Ground-state bootstrap of a loop of three Josephson junctions

Superconducting islands 1 and 2 and the ground, 0, are joined by the junctions 1–0, 1–2 (flux phase π/2) and 2–0 (two pairs at a time). A junction of the default area, 1, has capacitance C and Josephson energy 10, in units of e²/2C. H = 4nᵀc⁻¹n + V, where c is the capacitance matrix in units of C, nⱼ = −i ∂/∂φⱼ counts Cooper pairs, with no cut-off, and
  V = −10 cos φ₁ + 10 sin(φ₁ − φ₂) − 10 cos 2φ₂.
Bound the ground energy E₀ on both sides.

Bounds are rounded outwards (lower ones down, upper ones up). Gaps and growth factors come from the printed numbers.

Here c = [2, −1; −1, 2], so the charging energy is (8n₁² + 8n₁n₂ + 8n₂²)/3. The ground state is invariant under (φ₁, φ₂) → (−φ₁, −φ₂ + π). For an angle θ, write i[H, θ] = 2κm with [θ, m] = i, and V′ = i[m, V]. The stationarity of m sin tθ is the recursion 2κt⟨m cos tθ m⟩ = ⟨V′ sin tθ⟩ − ½κt³⟨cos tθ⟩. For instance, at t = 1:
  θ = φ₁: κ = 8/3, m = n₁ + 0.5n₂, V′ = 10 sin φ₁ + 5 cos(φ₁ − φ₂) + 10 sin 2φ₂
    ⟨m cos θ m⟩ = (30 − 8⟨cos φ₁⟩ + 15⟨sin φ₂⟩ − 30⟨cos 2φ₁⟩ + 15⟨sin(2φ₁ − φ₂)⟩ − 30⟨cos(φ₁ + 2φ₂)⟩ + 30⟨cos(φ₁ − 2φ₂)⟩)/32
  θ = φ₁ − φ₂: κ = 8/3, m = 0.5n₁ − 0.5n₂, V′ = 5 sin φ₁ + 10 cos(φ₁ − φ₂) − 10 sin 2φ₂
    ⟨m cos θ m⟩ = (15⟨cos φ₂⟩ + 30⟨cos(φ₁ + φ₂)⟩ − 8⟨cos(φ₁ − φ₂)⟩ − 15⟨cos(2φ₁ − φ₂)⟩ + 30⟨sin(2φ₁ − 2φ₂)⟩ − 30⟨cos(φ₁ − 3φ₂)⟩)/32
  θ = 2φ₂: κ = 32/3, m = 0.25n₁ + 0.5n₂, V′ = 2.5 sin φ₁ − 2.5 cos(φ₁ − φ₂) + 10 sin 2φ₂
    ⟨m cos θ m⟩ = (60 − 15⟨sin(φ₁ + φ₂)⟩ − 64⟨cos 2φ₂⟩ − 15⟨cos(φ₁ + 2φ₂)⟩ + 15⟨cos(φ₁ − 2φ₂)⟩ + 15⟨sin(φ₁ − 3φ₂)⟩ − 60⟨cos 4φ₂⟩)/256

For a real periodic F, H is the local energy ε = (H exp F)/exp F plus a positive form in the operators ∂ⱼ − ∂ⱼF. Take
  F = 0.7 cos φ₁ − 0.7 sin(φ₁ − φ₂) + 0.5 cos 2φ₂
  ∂₁F = −0.7 sin φ₁ − 0.7 cos(φ₁ − φ₂)
  ∂₂F = 0.7 cos(φ₁ − φ₂) − sin 2φ₂
  ε = (−198 − 610 cos φ₁ − 49 sin φ₂ + 49 cos 2φ₁ + 70 sin(φ₁ + φ₂) + 610 sin(φ₁ − φ₂) − 350 cos 2φ₂ − 49 sin(2φ₁ − φ₂) + 70 cos(φ₁ + 2φ₂) − 70 cos(φ₁ − 2φ₂) − 49 cos(2φ₁ − 2φ₂) − 70 sin(φ₁ − 3φ₂) + 100 cos 4φ₂)/75
A sum of squares proves ε ≥ −17.2, so E₀ ≥ −17.2. With more harmonics,
  F = cos φ₁ − 0.12 sin(φ₁ + φ₂) − 0.89 sin(φ₁ − φ₂) + 0.61 cos 2φ₂ − 0.01 cos(φ₁ + 2φ₂) + 0.01 sin(φ₁ − 3φ₂) − 0.03 cos 4φ₂
  ε = (−33395 − 54390 cos φ₁ − 5192 sin φ₂ + 10000 cos 2φ₁ + 3718 sin(φ₁ + φ₂) + 60982 sin(φ₁ − φ₂) − 22516 cos 2φ₂ − 3689 sin(2φ₁ + φ₂) − 8889 sin(2φ₁ − φ₂) + 10800 cos(φ₁ + 2φ₂) − 12260 cos(φ₁ − 2φ₂) − 189 sin 3φ₂ − 832 cos(2φ₁ + 2φ₂) − 7993 cos(2φ₁ − 2φ₂) − 5460 sin(φ₁ + 3φ₂) − 9890 sin(φ₁ − 3φ₂) + 5212 cos 4φ₂ + 108 sin(2φ₁ + 3φ₂) − 100 sin(2φ₁ − 3φ₂) − 1810 cos(φ₁ + 4φ₂) + 1200 cos(φ₁ − 4φ₂) + 11 sin 5φ₂ + 7 cos(2φ₁ + 4φ₂) + 356 cos(2φ₁ − 4φ₂) + 432 sin(φ₁ + 5φ₂) + 1678 sin(φ₁ − 5φ₂) − 2928 cos 6φ₂ + 60 cos(φ₁ + 6φ₂) − 7 cos(2φ₁ − 6φ₂) − 60 sin(φ₁ − 7φ₂) + 144 cos 8φ₂)/7500
Now ε ≥ −16, so E₀ ≥ −16.

At level L, an operator O combines products of up to L of V's exponentials, and of up to L − 1 with one nⱼ. Every state has ⟨O†O⟩ ≥ 0, and the ground state is stationary and has ⟨O†[H, O]⟩ ≥ 0 too. The least and greatest ⟨H⟩ that they allow bound E₀, by exactly checked semidefinite duals. The gap is from the lower bound to the best trial energy, relative to the zero-point energy, E₀ − min V ≈ 10.2.

L | operators | lower, from ⟨O†O⟩ alone | lower | upper | gap | seconds
1 | 9 | −19.92 | −19.63 | none | 0.50 | 0.07
2 | 39 | −14.658 | −14.584 | −12.20 | 0.0021 | 0.5
3 | 103 | −14.575 | −14.56307 | −14.14 | 3.9×10⁻⁵ | 13

Trial states give E₀ ≤ −13.38 (a product state) and E₀ ≤ −14.56267 (all |nⱼ| ≤ 15). With constraints left out at level 2:

restriction | lower | distance from the best trial energy grows by
no exponential multiplies an nⱼ | −14.74 | ×8.3
only multiples of one term's angle | −14.72 | ×7.4
⟨O†[H, O]⟩ ≥ 0 only at level 1, stationarity kept | −14.650 | ×4.1
no product of two exponentials | −15.48 | ×43
no new operator uses 2φ₂ | −14.92 | ×17

The constraints bound other means too. The last two columns are uncertified.

mean of | certified at level 2, with ⟨H⟩ ≤ the trial energy | an optimum of ⟨O†O⟩ ≥ 0 at level 1 | product state
cos φ₁ | [0.668, 0.682] | 0.86 | 0.68
sin(φ₁ − φ₂) | [−0.682, −0.668] | −0.86 | −0.57
cos 2φ₂ | [0.487, 0.544] | 0.68 | 0.60
n₁² | [0.900, 0.928] | 0.89 | 0.76
n₁n₂ | [−0.470, −0.445] | −0.45 | 0 within 10⁻⁴
n₂² | [1.01, 1.16] | 1.08 | 1.15

The harmonic approximation min V + ½Σω, with min V ≈ −24.720 and ω ≈ 7.81, 14.91, gives −13.36, which is provably too high.